The saturation field of the Hubbard model with correlated hopping on a two-dimensional net with 10-rings and four sites per cell

Spin-½ electrons move on an infinite two-dimensional lattice with sites A, B, C and D in each cell. Each cell's bonds, with the far end's cell offset in brackets, are of two types:
  α: A–D, B–C, B–D, A–C(0,1)
  β: A–B(1,0)
Coordination numbers are 3 for A and B, and 2 for C and D.

  H = Σ_bonds [−t T_ij + κ(X_ij + X_ji)] + Σ_sites U d_i,

with T_ij = Σ_σ (c†_iσ c_jσ + h.c.), n_i = n_i↑ + n_i↓, d_i = n_i↑ n_i↓ and X_ij = Σ_σ (c†_iσ c_jσ + h.c.) n_i,−σ. Here t = 1, κ = 0.2 and U = 8. There is n = 1 electron per site. A field adds −ω times the total Sᶻ. What is the least ω = ω_c at which the state with all spins up is a ground state?

Bounds are rounded outwards (lower ones down, upper ones up), and Lanczos's values of Δ up. Percentages come from the printed bounds.

A lower bound on ω_c. The polarized state cannot hop, and is an eigenstate of H with energy 0 per site. If one flipped spin changes H by Δ, a dilute gas of them wins for ω < −Δ. Apply 2 S⁻_A + 2 S⁻_B − S⁻_C − S⁻_D, summed over the cells R with phase exp(ik·R) at k = (π, 0). Lanczos's recursion from this state has the diagonal elements 0, 8, 54440/6869, ≈7.0666, ≈3.9882 and squared couplings 6.656, 6869/1625, ≈4.3897, ≈10.159. Numbers marked ≈ are rounded from exact fractions, which the later steps use. Two vectors give Δ = 4 − √(16 + 6.656) ≤ −0.7598, and further ones −0.8003, −0.8032 and −0.8044.
A larger basis has every configuration, up to translation, that H reaches in a few steps from a flip within one site. With 136 of them, the lowest Δ is about −0.625 at k = (0, 0), −0.701 at (0, π/2), −0.733 at (0, π), −0.772 at (2π/3, −2π/3), −0.718 at (2π/3, 2π/3), −0.807 at (π, 0) and −0.777 at (π, π/2). At k = (π, 0) the proved bounds are:
steps | configurations | ω_c is at least
1 | 14 | 0.7646
2 | 30 | 0.8045
3 | 54 | 0.8066
4 | 90 | 0.8068
Going on to 696 configurations adds nothing at this precision.
The flip can also fall apart. A hole at k = (π, 0) changes H by at most −2.5615, and a distant down electron at k = (0, 0) by at most 6.4631, which together prove nothing.

An upper bound. Spread the terms of one cell of H − ωSᶻ − μ Σ n_i over equivalent places in a cluster operator h, or in several (I, II, …). The whole is then a positive sum of symmetric copies of these, so if all spins up is lowest in each, it is an exact ground state. The table has the least ω for which this was proved, with each type of term's total shared equally and with the shares optimized. In equal sharing, each of several clusters counts once for every symmetric copy that it has per cell. The equivalent sites are A ~ B and C ~ D. Sites are named by position, so B10 is site B of cell (1,0).
row | sites | bonds | equal weights | optimized | excess over 0.8068 | seconds
(a) | A00 B10; A00 D00 | 1β; 1α | 2.249 | 1.714 | 112% | <0.1
(b) | A00 D00 B10 | 1α 1β | 2.138 | 1.308 | 62% | 0.1
(c) | A00 D00 C01 B10 | 2α 1β | 1.791 | 1.031 | 28% | 0.1
(d) | A00 D00 C01 B10 C10 | 3α 1β | 1.231 | 1.031 | 28% | 0.4
(e) | A00 B00 D00 C01 B10 | 3α 1β | 1.604 | 0.889 | 10% | 0.7
(f) | A00 D00 C01 B10 C10 D10 | 4α 1β | 1.004 | 1.004 | 24% | 0.6
(g) | A00 B00 D00 B01 C01 B10 | 4α 1β | 1.712 | 0.852 | 5.6% | 0.8
(h) | A00 B00 D00 C01 B10 C10 D10 | 5α 1β | 1.358 | 0.849 | 5.2% | 3

Row (a), with sites numbered from 1 as listed, has bonds β 12 in I and α 12 in II. At ω = 1.72 and μ = 3.115, take
  h on I = −T_12 + 0.4(X_12 + X_21)/2 + 7.823(d_1 + d_2)/2 − 3.911(n_1 + n_2)/2 − 1.147(Sᶻ_1 + Sᶻ_2)/2.
  h on II = −4 T_12 + 0.8 X_12 + 0.8 X_21 + 8.177 d_1 + 16 d_2 − 2.319 n_1 − 6.23 n_2 − 2.293 Sᶻ_1 − 3.44 Sᶻ_2.
All spins up has −4.4845 and −11.4155. With Sᶻ lower by ½, 1, 3/2, … the lowest levels exceed that by about 1.24, 0.002, 1.82, 1.15 on I; 1.12, 0.01, 4.24, 5.73 on II. So ω_c ≤ 1.72. The table's 1.714 has a separate certificate, not shown, with less rounded coefficients.

Row (b) has bonds α 12, β 13. At ω = 1.31 and μ = 4.62, take
  h = −4 T_12 − T_13 + 0.8 X_12 + 0.8 X_21 + 0.285 X_13 + 0.115 X_31 + 16.166 d_1 − 0.166 d_3 + 16 d_2 − 9.292 n_1 + 0.052 n_3 − 9.24 n_2 − 2.29 Sᶻ_1 − 0.33 Sᶻ_3 − 2.62 Sᶻ_2.
All spins up has −21.1. The levels exceed that by about 0.0009, 0.003, 0.20, 0.47, 4.87, 5.24. So ω_c ≤ 1.31. The table's 1.308 has a separate certificate.

Row (f) has bonds α 12 13 45 46, β 14. At ω = 1.01 and μ = 4.256, take
  h = −4(T_12 + T_13 + T_45 + T_46)/4 − T_14 + 0.8(X_12 + X_13 + X_45 + X_46)/4 + 0.8(X_21 + X_31 + X_54 + X_64)/4 + 0.4(X_14 + X_41)/2 + 16(d_1 + d_4)/2 + 16(d_2 + d_3 + d_5 + d_6)/4 − 8.512(n_1 + n_4)/2 − 8.512(n_2 + n_3 + n_5 + n_6)/4 − 2.02(Sᶻ_1 + Sᶻ_4)/2 − 2.02(Sᶻ_2 + Sᶻ_3 + Sᶻ_5 + Sᶻ_6)/4.
All spins up has −19.044. The levels exceed that by about 1.50, 0.005, 1.55, 0.17, 1.91, 0.56, 2.31, 0.98, 3.16, 2.25, 4.87, 4.04. So ω_c ≤ 1.01. The table's 1.004 has a separate certificate.

Row (g) has bonds α 13 15 23 45, β 16. At ω = 0.86 and μ = 4.627, take
  h = −2.955(T_13 + T_15)/2 − 1.045(T_23 + T_45)/2 − T_16 + 0.706(X_13 + X_15)/2 + 0.094(X_23 + X_45)/2 + 0.494(X_31 + X_51)/2 + 0.306(X_32 + X_54)/2 + 0.307 X_16 + 0.093 X_61 + 15.375 d_1 + 0.019(d_2 + d_4)/2 + 0.606 d_6 + 16(d_3 + d_5)/2 − 8.958 n_1 + 0.017(n_2 + n_4)/2 − 0.313 n_6 − 9.254(n_3 + n_5)/2 − 1.097 Sᶻ_1 − 0.286(Sᶻ_2 + Sᶻ_4)/2 − 0.337 Sᶻ_6 − 1.72(Sᶻ_3 + Sᶻ_5)/2.
All spins up has −20.228. The levels exceed that by about 0.002, 0.005, 0.01, 0.05, 0.10, 0.15, 0.59, 0.69, 1.41, 1.56, 3.28, 3.44. So ω_c ≤ 0.86. The table's 0.852 has a separate certificate.

Row (h) is best, and equal weights reach only 1.004. Result: 0.8068 ≤ ω_c ≤ 0.849. So no larger complex can lie more than 0.0422 per flip below the best of the trial states. The upper bound comes from row (h), by a separate certificate that is not shown.